Tangent bounds for a 3D quantum dot with 3 electrons (2 up, 1 down) at coupling 1/2

In the 3D continuum and in oscillator units, 3 electrons (2 up, 1 down) have H = Σ (pᵢ² + rᵢ²)/2 + Σ 1/(2rᵢⱼ), with three pairs. Bound the lowest energy E.

Final and intermediate bounds are rounded outwards (lower ones down, upper ones up), with their coefficients rounded in the safe direction. Gaps come from the printed bounds.

1. No repulsion. The shells hold 1, 1 up and 1 down, with one quantum in all, so E ≥ 1 + 9/2 = 5.5.

2. One tangent. 1/r is convex in r², so 1/r ≥ 3/(2d) − r²/(2d³) for any d > 0, which leaves a solvable oscillator. The sum of rᵢⱼ² is the particle number times the sum of squared distances from the centre of mass, so only the relative modes soften, to a frequency Ω. Here Ω² = 1 − 1.5/d³ and the constant is 2.25/d. Filling shells, the relative modes give at least 4Ω. At and near the optimized d:
d = 1.9: Ω = √(1 − 1.5/1.9³) ≥ 0.8839 and E ≥ 3/2 + 4·0.8839 + 2.25/1.9 ≥ 6.2198
d = 2.1: Ω = √(1 − 1.5/2.1³) ≥ 0.9154 and E ≥ 3/2 + 4·0.9154 + 2.25/2.1 ≥ 6.2330
d = 2.6: Ω = √(1 − 1.5/2.6³) ≥ 0.9563 and E ≥ 3/2 + 4·0.9563 + 2.25/2.6 ≥ 6.1905

3. A tangent for each kind of pair. Take d = 1.97 for the two ↑↓ pairs and 2.3 for the one ↑↑ pair.
The ↑ and ↓ clouds oscillate against each other at √(1 − 1.5/1.97³) ≥ 0.8965.
Within ↑ there are at least 5/2 quanta with zero-point motion, at √(1 − 1/2.3³ − 0.5/1.97³) ≥ 0.9232.
E ≥ 3/2 + (3/2)·0.8965 + (5/2)·0.9232 + 1.5/1.97 + 0.75/2.3 ≥ 6.2402.

4. A determinant. Fill the unit oscillator's orbitals, labelled by Cartesian quanta: (0,0,0) (1,0,0) for spin up; (0,0,0) for spin down. The pair distribution follows from the form factors ⟨a|e^(ik·r)|b⟩, quoted without e^(−x/2), where x = k²/2. Each mode contributes the Laguerre polynomial Lₙ(y) on the diagonal, and the squared modulus (m!/n!)y^(n−m)[Lₘ^(n−m)(y)]² between m < n quanta, with y half the square of that component of k. The squared form factors between different orbitals average to x/3 for (0,0,0)(1,0,0).
Averaged over directions, the square of the diagonal form factors' sum is 9 − 2x + x²/5.
Exchange removes the sum of all squared moduli, 2 + x²/5 (spin up) and 1 (spin down).
Halving the rest, Σ⟨e^(ik·rᵢⱼ)⟩ = (3 − x)e^(−x). By Fourier transformation, xʲe^(−x) adds to ⟨rˢ⟩ the Gaussian's value times (−s/2)(1 − s/2)…(j − 1 − s/2).
In Σ⟨1/rᵢⱼ⟩ the powers of x count as 1, 1/2 times √(2/π), which gives (3 − 1/2)·√(2/π) ≤ 1.9948.
No particle can lose a quantum, so the centre of mass is in its ground state, and the relative motion has the oscillator energy 1 + 3 = 4, half of it kinetic.

5. The upper bound. Stretching only the relative coordinates by t gives ⟨H⟩ ≤ 3/2 + 2/t² + 2t² + 0.9974/t. At t = 1.06, E ≤ 6.4682.

Result: 6.2402 ≤ E ≤ 6.4682. Relative to the trial energy's rise above step 1, 0.9682, the gaps are 24.3% (one tangent) and 23.5% (tangents by spin). The trial state's pairs have an rms distance of 1.06·√(3·4/3) ≈ 2.12 and a mean 1/r of 0.627, where step 2's tangent at d = 2.1 credits them with 0.472.

The single tangent and the same determinant at other couplings, with gaps relative to the upper bound's rise above 11/2:
Coupling 0.1: 5.64928 ≤ 3/2 + 4·√(1 − 0.3/2³) + 0.45/2 ≤ E ≤ 3/2 + 2(1.012² + 1/1.012²) + 0.19948/1.012 ≤ 5.69826, a gap of 24.7%
Coupling 0.3: 5.9438 ≤ 3/2 + 4·√(1 − 0.9/2.06³) + 1.35/2.06 ≤ E ≤ 3/2 + 2(1.04² + 1/1.04²) + 0.59844/1.04 ≤ 6.0878, a gap of 24.5%
Coupling 0.75: 6.5880 ≤ 3/2 + 4·√(1 − 2.25/2.14³) + 3.375/2.14 ≤ E ≤ 3/2 + 2(1.09² + 1/1.09²) + 1.4961/1.09 ≤ 6.9322, a gap of 24.0%
Coupling 1.25: 7.2763 ≤ 3/2 + 4·√(1 − 3.75/2.2³) + 5.625/2.2 ≤ E ≤ 3/2 + 2(1.14² + 1/1.14²) + 2.4935/1.14 ≤ 7.8255, a gap of 23.6%
Coupling 2.5: 8.8929 ≤ 3/2 + 4·√(1 − 7.5/2.4³) + 11.25/2.4 ≤ E ≤ 3/2 + 2(1.27² + 1/1.27²) + 4.987/1.27 ≤ 9.8926, a gap of 22.8%

Second case. 3 electrons (2 up, 1 down) have H = Σ (pᵢ² + rᵢ²)/2 + Σ 4/rᵢⱼ, with three pairs.

1. No repulsion. As in the last case.

2. One tangent. Here Ω² = 1 − 12/d³ and the constant is 18/d. Filling shells, the relative modes give at least 4Ω. At and near the optimized d:
d = 2.4: Ω = √(1 − 12/2.4³) ≥ 0.3632 and E ≥ 3/2 + 4·0.3632 + 18/2.4 ≥ 10.452
d = 2.6: Ω = √(1 − 12/2.6³) ≥ 0.5632 and E ≥ 3/2 + 4·0.5632 + 18/2.6 ≥ 10.675
d = 3.3: Ω = √(1 − 12/3.3³) ≥ 0.8161 and E ≥ 3/2 + 4·0.8161 + 18/3.3 ≥ 10.218

3. A tangent for each kind of pair. Take d = 2.53 for the two ↑↓ pairs and 2.8 for the one ↑↑ pair.
The ↑ and ↓ clouds oscillate against each other at √(1 − 12/2.53³) ≥ 0.5089.
Within ↑ there are at least 5/2 quanta with zero-point motion, at √(1 − 8/2.8³ − 4/2.53³) ≥ 0.6233.
E ≥ 3/2 + (3/2)·0.5089 + (5/2)·0.6233 + 12/2.53 + 6/2.8 ≥ 10.707.

4. A determinant. As in the last case.

5. The upper bound. Stretching only the relative coordinates by t gives ⟨H⟩ ≤ 3/2 + 2/t² + 2t² + 7.9792/t. At t = 1.4, E ≤ 12.140.

Result: 10.707 ≤ E ≤ 12.140. Relative to the trial energy's rise above step 1, 6.64, the gaps are 22.1% (one tangent) and 21.6% (tangents by spin). The trial state's pairs have an rms distance of 1.4·√(3·4/3) ≈ 2.80 and a mean 1/r of 0.475, where step 2's tangent at d = 2.6 credits them with 0.354.

The single tangent and the same determinant at other couplings, with gaps relative to the upper bound's rise above 11/2:
Coupling 0.8: 6.6581 ≤ 3/2 + 4·√(1 − 2.4/2.14³) + 3.6/2.14 ≤ E ≤ 3/2 + 2(1.1² + 1/1.1²) + 1.59584/1.1 ≤ 7.0237, a gap of 24.0%
Coupling 2.4: 8.7688 ≤ 3/2 + 4·√(1 − 7.2/2.4³) + 10.8/2.4 ≤ E ≤ 3/2 + 2(1.26² + 1/1.26²) + 4.78752/1.26 ≤ 9.7346, a gap of 22.8%
Coupling 6: 12.861 ≤ 3/2 + 4·√(1 − 18/2.87³) + 27/2.87 ≤ E ≤ 3/2 + 2(1.54² + 1/1.54²) + 11.9688/1.54 ≤ 14.859, a gap of 21.3%
Coupling 10: 16.768 ≤ 3/2 + 4·√(1 − 30/3.27³) + 45/3.27 ≤ E ≤ 3/2 + 2(1.77² + 1/1.77²) + 19.948/1.77 ≤ 19.675, a gap of 20.5%
Coupling 20: 25 ≤ 3/2 + 4·√(1 − 60/4³) + 90/4 ≤ E ≤ 3/2 + 2(2.2² + 1/2.2²) + 39.896/2.2 ≤ 29.728, a gap of 19.5%